Beyond T2 with three-electron density matrices: 3-cyanocyclopropene (C₄H₃N) with C4–N at 1.7 Å, (6e, 6o)

The model geometry is Cs, with these bond lengths in Å: C1–C2 1.29; C1–C3, C2–C3 1.51; C3–C4 1.42; C4–N 1.15; C1–H1, C2–H2 1.06; C3–H3 1.09. Angles: C3–C4–N 180°, C4–C3–C1 119°, H3–C3–C1 120°, H1–C1–C3 143°. Dihedrals: C2–C3–C1–H1 180°, C4–C3–C1–C2 about −105°, H3–C3–C1–C2 about 106°. From there C4–N is set to 1.7 Å, the pieces moving rigidly. H is the Coulomb Hamiltonian of 6 electrons in the 6 natural orbitals of a ¹A′ CASSCF/6-31G solution, with 14 inner orbitals (11 a′, 3 a″) kept full. This finite model is defined by its integrals in double precision, and its lower bounds say nothing about the continuum.

Orbitals (Cs labels; main atomic weights):
1 (a′): σ(C4–N); N 2p 48%, C4 2p 27%
2 (a″): π(C4–N); N 2p 60%, C4 2p 38%
3 (a′): π(C4–N); N 2p 57%, C4 2p 42%
4 (a′): π*(C4–N); C4 2p 55%, N 2p 43%
5 (a″): π*(C4–N); C4 2p 54%, N 2p 40%
6 (a′): σ*(C4–N); N 2p 50%, C4 2s 25%

The determinant Φ with occupations |222000⟩ lies at −207.1545 hartree. E is H's lowest singlet eigenvalue, in millihartree (mEh) from there, and −E will be called the correlation energy. How much of the gap that the two-electron conditions leave do the four three-electron conditions close, and which of them matter?

Energy bounds are rounded outwards (lower ones down, upper ones up). The gaps and percentages that follow come from the printed numbers, except the last sentence's shares, which are rounded to add up to 100%.

⟨H⟩ is linear in the one- and two-electron density matrices (the moments), so its minimum under conditions that every state obeys is a lower bound, here certified in interval arithmetic. The minimizing moments are called the optimum. With annihilators a, occupations n = a†a and their total N, ⟨B†B⟩ ≥ 0 for any linear combination B of monomials aa (D), a†a† (Q) or a†a (G). For aaa (T1) or a†aa (T2), the three-electron terms cancel in ⟨B†B + BB†⟩ ≥ 0. The moments are spin-invariant, and obey the sum rules ⟨X(N − 6)⟩ = ⟨XS_z⟩ = 0 for X = 1 or a†a.

Full CI (95 ¹A′ functions) gives a state Ψ with the leading weights |222000⟩ 0.744, |220200⟩ 0.062, |202020⟩ 0.054, |211110⟩ 0.048, |121101⟩ 0.023, |112011⟩ 0.022. Ψ proves E ≤ −248.110 and is numerically exact, so a lower bound's gap to that is its own slack. With two-electron moments alone:
conditions | E ≥ | gap | gap over −E | seconds
DQG | −265.01 | 16.90 | 6.8% | 0.1
DQG+T1 | −259.53 | 11.42 | 4.6% | 0.2
DQG+T1+T2 | −252.27 | 4.16 | 1.7% | 0.7

T1 and T2 each ask only that a sum of two squares be positive. With three-electron moments as further unknowns, each square can be held positive alone: ⟨B†B⟩ ≥ 0 for B of type aaa (D3) and a†a†a† (Q3), which add up to T1, and a†aa (E3) and a†a†a (F3), which add up to T2. The sum rules, now also with X = a†a†aa, tie the 20 electron triples to the 15 pairs. The unknowns grow from 204 to 1,579, and the new conditions are matrices of these sizes, by spatial symmetry.
operators | a′ | a″
D3, Q3, spin 1/2 | 36 | 34
D3, Q3, spin 3/2 | 8 | 12
E3, F3, spin 1/2 | 112 | 104
E3, F3, spin 3/2 | 44 | 46

Each line below adds some of them to DQG+T1+T2. An eigenvalue is the least value of a condition's mean square over B with coefficients of norm 1, and the last column has those below −10⁻⁵ of the conditions left out, at the optimum found. That optimum is uncertified. Its three-electron moments do not enter ⟨H⟩ and need not be unique, so one violated inequality can sometimes be mended at no cost, even where the whole condition cannot.
added | E ≥ | gap over −E | share of the DQG+T1+T2 gap closed | seconds | eigenvalues
D3 and Q3 | −252.27 | 1.7% | 0% | 4.2 | E3 −0.026, F3 −0.028
E3 | −248.934 | 0.33% | 80% | 5.4 | D3 −0.00006, Q3 −0.00046, F3 −0.0011
F3 | −248.911 | 0.32% | 81% | 6.1 | D3 −0.00048, Q3 −0.00005, E3 −0.00088
E3 and F3 | −248.673 | 0.23% | 86% | 6.6 | D3 −0.00006, Q3 −0.00007
all four | −248.668 | 0.22% | 87% | 7.1 | –

With D3 and Q3, the optimum violates F3, for example on orbitals 2, 3 [π(C4–N)], 4, 5 [π*(C4–N)] and 6 [σ*(C4–N)]. Take B₁ = a†₃↑a†₆↑a₂↑, B₂ = a†₄↑a†₆↑a₅↑, B₃ = a†₃↓a†₆↑a₂↓ and B₄ = a†₄↓a†₆↑a₅↓.
rounded mean of | Ψ | optimum
B₁†B₁ = n₂↑(1−n₃↑)(1−n₆↑) = n₂↑ − n₂↑n₃↑ − n₂↑n₆↑ + n₂↑n₃↑n₆↑ | 0.0938 | 0.1042
B₂†B₂ = (1−n₄↑)n₅↑(1−n₆↑) | 0.0902 | 0.0998
B₃†B₃ = n₂↓(1−n₃↓)(1−n₆↑) | 0.0922 | 0.0976
B₄†B₄ = (1−n₄↓)n₅↓(1−n₆↑) | 0.0822 | 0.0877
B₁†B₂ = (1−n₆↑)a†₂↑a†₄↑a₅↑a₃↑ | −0.0631 | −0.0713
B₁†B₃ = −(1−n₆↑)a†₂↑a†₃↓a₃↑a₂↓ | 0.0233 | 0.0274
B₁†B₄ = (1−n₆↑)a†₂↑a†₄↓a₅↓a₃↑ | −0.0492 | −0.0569
B₂†B₃ = (1−n₆↑)a†₃↓a†₅↑a₄↑a₂↓ | −0.0523 | −0.0624
B₂†B₄ = −(1−n₆↑)a†₄↓a†₅↑a₅↓a₄↑ | 0.0233 | 0.0267
B₃†B₄ = (1−n₆↑)a†₂↓a†₄↓a₅↓a₃↓ | −0.0581 | −0.0629
For B = B₁ + B₂ + B₃ + B₄, the last column gives ⟨B†B⟩ = 0.1042 + 0.0998 + 0.0976 + 0.0877 − 2×0.0713 + 2×0.0274 − 2×0.0569 − 2×0.0624 + 2×0.0267 − 2×0.0629 = −0.0095, against 0.0062 in Ψ. T2 lets this pass, because the optimum's ⟨BB†⟩ is about 0.016, which makes up for it. Imposing this 4×4 block alone gains next to nothing.

The optima can be compared with Ψ. In this selection, n with no arrow counts both spins, and S is an orbital's spin.
rounded mean of | Ψ | all four | DQG+T1+T2 | DQG
n₁ | 1.900 | 1.898 | 1.896 | 1.892
n₂ | 1.768 | 1.767 | 1.762 | 1.762
n₃ | 1.753 | 1.752 | 1.748 | 1.745
n₄ | 0.247 | 0.248 | 0.251 | 0.255
n₅ | 0.232 | 0.233 | 0.237 | 0.238
n₆ | 0.101 | 0.102 | 0.105 | 0.108
a†₄↑a†₄↓a₃↓a₃↑ | −0.257 | −0.257 | −0.255 | −0.267
a†₅↑a†₅↓a₂↓a₂↑ | −0.245 | −0.245 | −0.244 | −0.254
a†₆↑a†₆↓a₁↓a₁↑ | −0.130 | −0.130 | −0.132 | −0.142
S₂·S₃ | −0.037 | −0.037 | −0.040 | −0.041
S₁·S₃ | −0.019 | −0.019 | −0.021 | −0.020

So −248.668 ≤ E ≤ −248.110. The three-electron conditions divide the gap by about 4.16/0.558 = 7.5, for 10 times the run time. What is left is the sum of the certificate's squares in Ψ. In the one found, before rounding, F3 holds 49%, E3 holds 48% and the others 3%.